Certifying the spin gap of the dication of [4]dendralene in the Pariser–Parr–Pople model

The neutral parent is C₈H₁₀, with the SMILES C=CC(=C)C(=C)C=C. Its eight carbons, numbered in that order, have one π orbital each, and the seven bonds are 1–2–3–4, 5–6, 7–8, 3–5 and 5–7. The Hamiltonian is H = −t Σ hᵢⱼ + U Σ nᵢ↑nᵢ↓ + Σ Vᵢⱼ(nᵢ − 1)(nⱼ − 1), where hᵢⱼ = Σσ (c†ᵢσ cⱼσ + h.c.) hops along a bond. Here t = 2.4 eV and U = 8 eV. The geometry is idealized as flat, with bonds of 1.4 Å and 120° angles; 1–2–3–5, 2–3–5–7 and 3–5–7–8 are trans. The last sum has each pair of atoms once. At r Å apart, Vᵢⱼ is the screened form U/(2√(1 + 0.6117r²)) rounded to 0.01 eV, which at the shortest distances gives 2.70 eV at 1.40 Å, 1.87 eV at 2.42 Å and 1.66 eV at 2.80 Å.

For six π electrons in this finite lattice model, E(S) is the lowest energy with total spin S. Which spin lies lowest, and by how much?

Bounds are rounded outwards (lower ones down, upper ones up). Gaps and percentages come from the rounded numbers.

The Hückel levels are ±5.029, ±3.254, ±1.770 and ±1.145 eV, so six free electrons close a shell below a gap of 0.625 eV. Atom by atom, the frontier orbitals are (0.48, 0.36, −0.22, −0.30, −0.22, −0.30, 0.36, 0.48) at −1.770 eV and (0.34, 0.16, −0.26, −0.54, 0.26, 0.54, −0.16, −0.34) at −1.145 eV.

S | multiplets | free electrons | E(S) ≤ (numerical eigenvector)
0 | 1,176 | −20.11 | −14.0995
1 | 1,512 | −19.48 | −14.0505
2 | 420 | −15.08 | −11.1628
3 | 28 | −8.28 | −6.5905

The trial states suggest Δ = E(1) − E(0) ≈ 0.0490 eV, but a positive lower bound on Δ needs a lower bound on E(1) above −14.0995 eV. We minimize ⟨H⟩ over moments for which ⟨A†B⟩ is a positive semidefinite matrix, and verify the dual solution in interval arithmetic. The sector enters as ⟨A†Z⟩ = 0 for Z = Σnᵢ − 6 and the total Sᶻ − S and S⁺, which annihilate a multiplet's top state. Moments are averaged over the symmetry (1↔8, 2↔7, 3↔5, 4↔6). Rung 0 draws A and B from 1, cᵢσ, nᵢ, nᵢ↑nᵢ↓, cᵢ↑cᵢ↓ and the spins Sᵢ, and each later rung adds a family, all together with adjoints, spin-rotated images and i ↔ j.

rung | added | moments | seconds | E(0) ≥ | E(1) ≥ | Δ ≥ | Δ ≤
0 | – | 116 and 208 | 0.3 | −19.1724 | −18.7043 | −4.6048 | 5.1219
1 | nᵢ↓cᵢ↑ on the 8 atoms | 160 and 296 | 0.4 | −16.3112 | −15.6614 | −1.5619 | 2.2607
2 | c†c and cc on all 28 pairs (the D, Q and G conditions) | 724 and 1796 | 29 | −14.3649 | −14.1477 | −0.0482 | 0.3144
3 | Sᶻᵢcⱼ↑ + S⁻ᵢcⱼ↓ on the 7 bonds | 807 and 1962 | 28 | −14.3385 | −14.1439 | −0.0444 | 0.2880
4 | nᵢcⱼ↑ on the 7 bonds | 950 and 2256 | 31 | −14.3008 | −14.1215 | −0.0220 | 0.2503
5 | c†ⱼ↓cᵢ↑cᵢ↓ on the 7 bonds | 1145 and 2646 | 39 | −14.2464 | −14.0997 | −0.0002 | 0.1959
6 | Sᶻᵢcₖ↑ + S⁻ᵢcₖ↓ on the 8 pairs i, k two bonds apart | 1420 and 3248 | 53 | −14.2081 | −14.0904 | 0.0091 | 0.1576

Rung 6 is the first to prove Δ > 0 at these digits, and the last bracket is 303% as wide as the expected gap. For the other spins, rung 1 without the condition on S⁺ gives E(S) ≥ −12.6557 eV for all S ≥ 2. So the ground state is a singlet, and these bounds put every other spin at least 0.0091 eV higher. Here the sectors are small enough for verified Cholesky factorizations of H − E. With the numerical eigenvectors they give −14.0996 ≤ E(0) ≤ −14.0995 eV and −14.0506 ≤ E(1) ≤ −14.0505 eV, so 0.0489 ≤ Δ ≤ 0.0491 eV. The differences of each rung's two lower bounds, 0.6498, 0.2172, 0.1946, 0.1793, 0.1467 and 0.1177 eV from rung 1 on, are only estimates. At rung 3, a rotation-invariant mixture with only ⟨S²⟩ ≥ 2 has 807 moments and gives E(1) ≥ −14.3121 eV, a loss of 0.1682 eV. Keeping Sᶻ = 1 but dropping the condition on S⁺ gives −14.1464 eV, a loss of 0.0025 eV.

Some uncertified moments at rung 6, beside the symmetry-averaged trial states', are:

moment | S = 0, optimum | S = 0, trial | S = 1, optimum | S = 1, trial
⟨Sᶻ₁⟩ | 0.000 | 0.000 | 0.205 | 0.206
⟨Sᶻ₂⟩ | 0.000 | 0.000 | 0.062 | 0.060
⟨Sᶻ₃⟩ | 0.000 | 0.000 | 0.012 | 0.012
⟨Sᶻ₄⟩ | 0.000 | 0.000 | 0.221 | 0.222
⟨h₁₂⟩ | 1.260 | 1.271 | 1.224 | 1.230
⟨h₂₃⟩ | 1.045 | 1.051 | 1.062 | 1.065
⟨h₃₄⟩ | 1.190 | 1.198 | 1.201 | 1.207
⟨h₃₅⟩ | 0.759 | 0.737 | 0.712 | 0.701
electrons per orbital at −3.254 | 1.864 | 1.877 | 1.903 | 1.910
electrons per orbital at −1.770 | 1.441 | 1.438 | 0.985 | 0.986
electrons per orbital at −1.145 | 0.554 | 0.548 | 0.992 | 0.991
electrons per orbital at 1.145 | 0.075 | 0.079 | 0.064 | 0.059

For the plain Hubbard model on the same graph, in units of t, the first rungs give these lower bounds on Δ.

model | E(0) ≤ | E(1) ≤ | difference | rung 1 | rung 2 | rung 3 | rung 4
Hubbard, U = 1t | −7.332 | −7.223 | 0.109 | 0.015 | 0.103 | 0.104 | 0.104
Hubbard, U = 2t | −6.570 | −6.529 | 0.041 | −0.250 | 0.014 | 0.019 | 0.023
Hubbard, U = 4t | −5.604 | −5.602 | 0.002 | −0.695 | −0.111 | −0.076 | −0.056